Three spinless fermions in a tilted box with two barriers, in one dimension

Three spinless fermions (ħ = m = 1) move in the continuum between hard walls at x = ±2, in the potential v(x) = 4χ[−0.75, −0.25] + 0.2x + 4χ[0, 1], where χ is 1 on its interval and 0 elsewhere. They have the softened dipolar repulsion w(r) = 0.5/(r² + 1)^(3/2). E is the lowest level, and E′ the second level.

Bounds, including those on w, one-particle levels and Onsager's cost, are rounded outwards (lower ones down, upper ones up). Tabulated gaps and the percentage recovered come from the printed numbers.

The lowest one-particle levels are:
orbital | free wavenumber | energy to first order in v | certified at least
1 | (1/4)π | 0.308 + 2.481 | 1.553
2 | (1/2)π | 1.234 + 1.500 | 2.709
3 | (3/4)π | 2.776 + 1.011 | 4.233
4 | π | 4.935 + 1.818 | 6.982
5 | (5/4)π | 7.711 + 1.461 | 9.086
Dropping w gives E ≥ 1.553 + 2.709 + 4.233 = 8.495, and w ≥ w(4) ≥ 0.007 for each of three pairs raises that to 8.516.

Onsager: w is positive definite, so the three particles with countercharges 1, 0.9 and 0.9 at −1.25, 0 and 1.25 have energy ≥ 0, self-terms included. In place of their repulsion, v gains w(|x + 1.25|) + 0.9w(|x|) + 0.9w(|x − 1.25|), at a cost of ½(3 + 1² + 0.9² + 0.9²)w(0) + 1.71w(1.25) + 0.9w(2.5) ≤ 1.637. The new levels give E ≥ 2.162 + 3.269 + 4.861 − 1.637 = 8.655, recovering 48% of w's effect (about 0.331).

A preliminary trial state gives E ≤ 8.83. Bazley's inequality w ≥ P[P(w + c)⁻¹P]⁻¹P − c holds for any projection P and shift c > 0. If P keeps the orbital products with energy under the cutoff 8.83 + 3c, all others stay at or above 8.83, and a finite matrix gives the bound. Projected singly, the pairs in the orbitals (1,2,3), even or odd under exchange, would trade means for harmonic means:
pair | number | ⟨w⟩ | 1/⟨1/(w + 0.7)⟩ − 0.7
(1,2) odd | 1 | 0.050 − 0.005 ≈ 0.045 | 0.042
(1,3) odd | 1 | 0.211 − 0.043 ≈ 0.168 | 0.155
(2,3) odd | 1 | 0.155 − 0.037 ≈ 0.118 | 0.110
First order is about 8.495 + 0.045 + 0.168 + 0.118 ≈ 8.826. The cutoff 10.93 keeps one state and gives 8.806. The best trial state's main configurations in the first eight orbitals have these uncertified weights.
orbitals | energy | in that matrix's lowest state | in the best trial state
(1,2,3) | 1.553 + 2.709 + 4.233 = 8.495 | 1.0000 | 0.9997
all others | – | under 0.0005 | 0.0003

Rayleigh–Ritz gives upper bounds, and gaps are relative to w's effect, 0.331.
c | cutoff | states | lower | upper | gap | time
0.7 | 10.93 | 1 | 8.806 | 8.829 | 6.9% | 20 ms
1.5 | 13.33 | 3 | 8.8209 | 8.8275 | 2.0% | 20 ms
3 | 17.83 | 9 | 8.8247 | 8.8264 | 0.51% | 20 ms
7 | 29.83 | 31 | 8.82526 | 8.82615 | 0.27% | 30 ms
15 | 53.83 | 109 | 8.82527 | 8.82615 | 0.27% | 30 ms
30 | 98.83 | 332 | 8.82527 | 8.82615 | 0.27% | 70 ms
At the fixed cutoff 53.83, c = 0.75 gives 8.82527, c = 7.5 gives 8.82527, c = 15 gives 8.82527 and c = 16.5 gives only the omitted states' 53.83 − 3 × 16.5 = 4.33. Altogether 8.82527 ≤ E ≤ 8.82615. Even without w, the enclosures of the orbital energies would leave a gap of 0.00087.

The same method encloses the other states.
state | bound without w | main orbitals and weight | lower | upper | minus E
second level | 11.244 | (1,2,4), over 99% | 11.61894 | 11.61953 | [2.79279, 2.79426]
third level | 12.768 | (1,3,4), over 99% | 13.29252 | 13.29336 | [4.46637, 4.46809]

Other repulsions give:
w | E | E′ − E
0.05/(r² + 1)^(3/2) | [8.52939, 8.53027] | [2.75321, 2.75468]
0.125/(r² + 1)^(3/2) | [8.57891, 8.57980] | [2.75988, 2.76136]
0.25/(r² + 1)^(3/2) | [8.66127, 8.66215] | [2.77093, 2.77240]
0.75/(r² + 1)^(3/2) | [8.98835, 8.98922] | [2.81442, 2.81587]